A one-dimensional cluster A₃BC with contact forces

The real line holds three bosons A of mass 9, one particle B of mass 1 and one particle C of mass 1. H = Σpᵢ²/2mᵢ + Σgᵢⱼδ(xᵢ − xⱼ) over ten pairs (ħ = 1), where g(AA) = −2, g(AB) = −1, g(AC) = −2 and g(BC) = −4. Is A₃BC stable, and where is the bottom E of its spectrum?

Decimal bounds, including those on the margin of stability, are rounded outwards (lower ones down, upper ones up). Percentages come from the printed bounds.

A pair of reduced mass μ has the cusp exp(−κ|x|), with κ = −μg: κ(AA) = 2 × 9/2 = 9, κ(AB) = 1 × 9/10 = 9/10, κ(AC) = 2 × 9/10 = 9/5 and κ(BC) = 4 × 1/2 = 2. So A₂ is bound at −½ × 9 × 2 = −9, AB is bound at −½ × 9/10 × 1 = −9/20, AC is bound at −½ × 9/5 × 2 = −9/5 and BC is bound at −½ × 2 × 4 = −4.

Hall–Post: the internal kinetic energy is the sum of the pairs' relative ones with weights (mᵢ + mⱼ)/29, and each weight divides that pair's energy. That gives E ≥ −3 × 9/(18/29) − 3 × (9/20)/(10/29) − 3 × (9/5)/(10/29) − 4/(2/29) = −4843/40 = −121.0750.

Barta: E is at least the least Hψ/ψ of any positive ψ. The product ψ of the ten cusps cancels every δ, and decays in each gap at the rate a = Σκ of the pairs spanning it. With vᵢ = −∂ᵢ ln ψ/mᵢ, the ten orderings up to reflection have
ordering | a | v | Hψ/ψ = −Σ½mv² | probability, rounded to sum to 1
AAABC | 207/10, 117/5, 81/10, 37/5 | −23/10, −3/10, 17/10, 7/10, 37/5 | −1621/25 | 0.1642
AAACB | 207/10, 117/5, 81/10, 47/10 | −23/10, −3/10, 17/10, 17/5, 47/10 | −1351/25 | 0.2585
AABAC | 207/10, 117/5, 49/2, 37/5 | −23/10, −3/10, −11/10, 19/10, 37/5 | −1711/25 | 0.0543
AABCA | 207/10, 117/5, 49/2, 207/10 | −23/10, −3/10, −11/10, 19/5, 23/10 | −1396/25 | 0.0194
AACAB | 207/10, 117/5, 118/5, 47/10 | −23/10, −3/10, −1/5, 21/10, 47/10 | −1378/25 | 0.0887
AACBA | 207/10, 117/5, 118/5, 207/10 | −23/10, −3/10, −1/5, 29/10, 23/10 | −1306/25 | 0.0202
ABAAC | 207/10, 118/5, 49/2, 37/5 | −23/10, −29/10, −1/10, 19/10, 37/5 | −1792/25 | 0.0538
ABACA | 207/10, 118/5, 49/2, 207/10 | −23/10, −29/10, −1/10, 19/5, 23/10 | −1477/25 | 0.0192
ACAAB | 207/10, 49/2, 118/5, 47/10 | −23/10, −19/5, 1/10, 21/10, 47/10 | −1549/25 | 0.0847
BAAAC | 47/10, 118/5, 49/2, 37/5 | −47/10, −21/10, −1/10, 19/10, 37/5 | −1864/25 | 0.2370
The least value, in BAAAC, proves E ≥ −1864/25 = −74.5600. The probabilities go as 1/Πa, and averaging with their unrounded values gives E ≤ −63.2701.

The v need not be a gradient. Squaring ∂ᵢ + mᵢvᵢ proves E ≥ −max Σ½mv² whenever the separation speeds of two neighbours, before and after their exchange, add up to at least −2g: 4 for AA, 2 for AB, 4 for AC and 8 for BC. The optimum rounds to this, with v reversed and negated in mirror images.
ordering | v | Σ½mv²
AAABC | −2.31, −0.31, 1.69, 1.22, 7.2 | 63.96155
AAACB | −2.37, −0.37, 1.63, 4, 6.02 | 63.96835
AABAC | −2.3, −0.3, −0.55, 1.92, 6.81 | 64.1381
AABCA | −2.42, −0.42, −1.26, 3.47, 2.58 | 63.91565
AACAB | −2.45, −0.45, 0.63, 2.26, 5.08 | 64.00835
AACBA | −2.48, −0.48, 0.11, 3.38, 2.56 | 63.92305
ABAAC | −2.26, −2.36, −0.11, 1.89, 6.64 | 63.9427
ABACA | −2.4, −2.99, −0.15, 3.26, 2.51 | 64.15555
ACAAB | −2.51, −2.78, 0.14, 2.14, 4.73 | 64.0975
BAAAC | −4.17, −2.07, −0.07, 1.93, 6.2 | 63.9806
In BAAAC, for instance, BA has 2.1 − 0.1 = 2 with ABAAC, AA has 2 × 2 = 4 and AC has 4.27 − 0.27 = 4 with BAACA. Hence E ≥ −64.15555.

For an upper bound, let the rate in a gap depend freely on the two groups that it separates: a = 21.2 for A–A₂BC, 4.9 for B–A₃C, 6.8 for C–A₃B, 24 for A₂–ABC, 23.7 for AB–A₂C, 24.4 for AC–A₂B and 8.6 for BC–A₃.
ordering | probability | v | Σ½mv² | contacts Σga
AAABC | 0.1671 | −106/45, −14/45, 77/45, 1.8, 6.8 | 63.32 | −42.4 − 48 − 8.6 − 27.2 = −126.2
AAACB | 0.2319 | −106/45, −14/45, 77/45, 3.7, 4.9 | 57.43 | −42.4 − 48 − 17.2 − 19.6 = −127.2
AABAC | 0.0589 | −106/45, −14/45, −0.4, 88/45, 6.8 | 65.81 | −42.4 − 24 − 24.4 − 13.6 = −104.4
AABCA | 0.0189 | −106/45, −14/45, −0.4, 3.2, 106/45 | 55.57 | −42.4 − 24 − 97.6 − 42.4 = −206.4
AACAB | 0.0842 | −106/45, −14/45, 0.3, 94/45, 4.9 | 57.09 | −42.4 − 48 − 47.4 − 4.9 = −142.7
AACBA | 0.0194 | −106/45, −14/45, 0.3, 2.5, 106/45 | 53.54 | −42.4 − 48 − 94.8 − 21.2 = −206.4
ABAAC | 0.0596 | −106/45, −2.5, −7/90, 88/45, 6.8 | 68.45 | −21.2 − 23.7 − 48.8 − 13.6 = −107.3
ABACA | 0.0191 | −106/45, −2.5, −7/90, 3.2, 106/45 | 58.21 | −21.2 − 23.7 − 48.8 − 42.4 = −136.1
ACAAB | 0.0828 | −106/45, −3.2, 7/90, 94/45, 4.9 | 61.76 | −42.4 − 48.8 − 47.4 − 4.9 = −143.5
BAAAC | 0.2581 | −4.9, −94/45, −7/90, 88/45, 6.8 | 72.00 | −4.9 − 47.4 − 48.8 − 13.6 = −114.7
The unrounded entries give E ≤ −63.5798, and sums of 3, 8 and 24 such functions, with identical particles told apart and then symmetrized, give −63.6383, −63.7155 and −63.7456 (3.1 s).

Against E ≤ −63.7456, relative gaps are 90% for Hall–Post, 17% for Barta and 0.39% for the unrounded v, whose bound is −63.9945 (30 ms). Uncertified, the optimum's multipliers (and the trial state) give probability 0.297 (0.276) to BAAAC, 0.201 (0.219) to AAACB and 0.168 (0.164) to AAABC, the trial state's three likeliest orderings, while ⟨δ⟩ is 12.55 (12.56) for AA, 3.51 (3.57) for AB, 4.80 (4.72) for AC and 3.35 (3.26) for BC.

The same bound on the fragments gives thresholds of at least −49.9374 for B + A₃C, −40 for BC + A₃, at least −39.8253 for C + A₃B, at least −25.1618 for A + A₂BC, at least −17.0609 for A₂ + ABC, at least −15.8992 for AB + A₂C and at least −12.5251 for AC + A₂B. So A₃BC is stable, by at least 13.8082, or about 22% of |E|.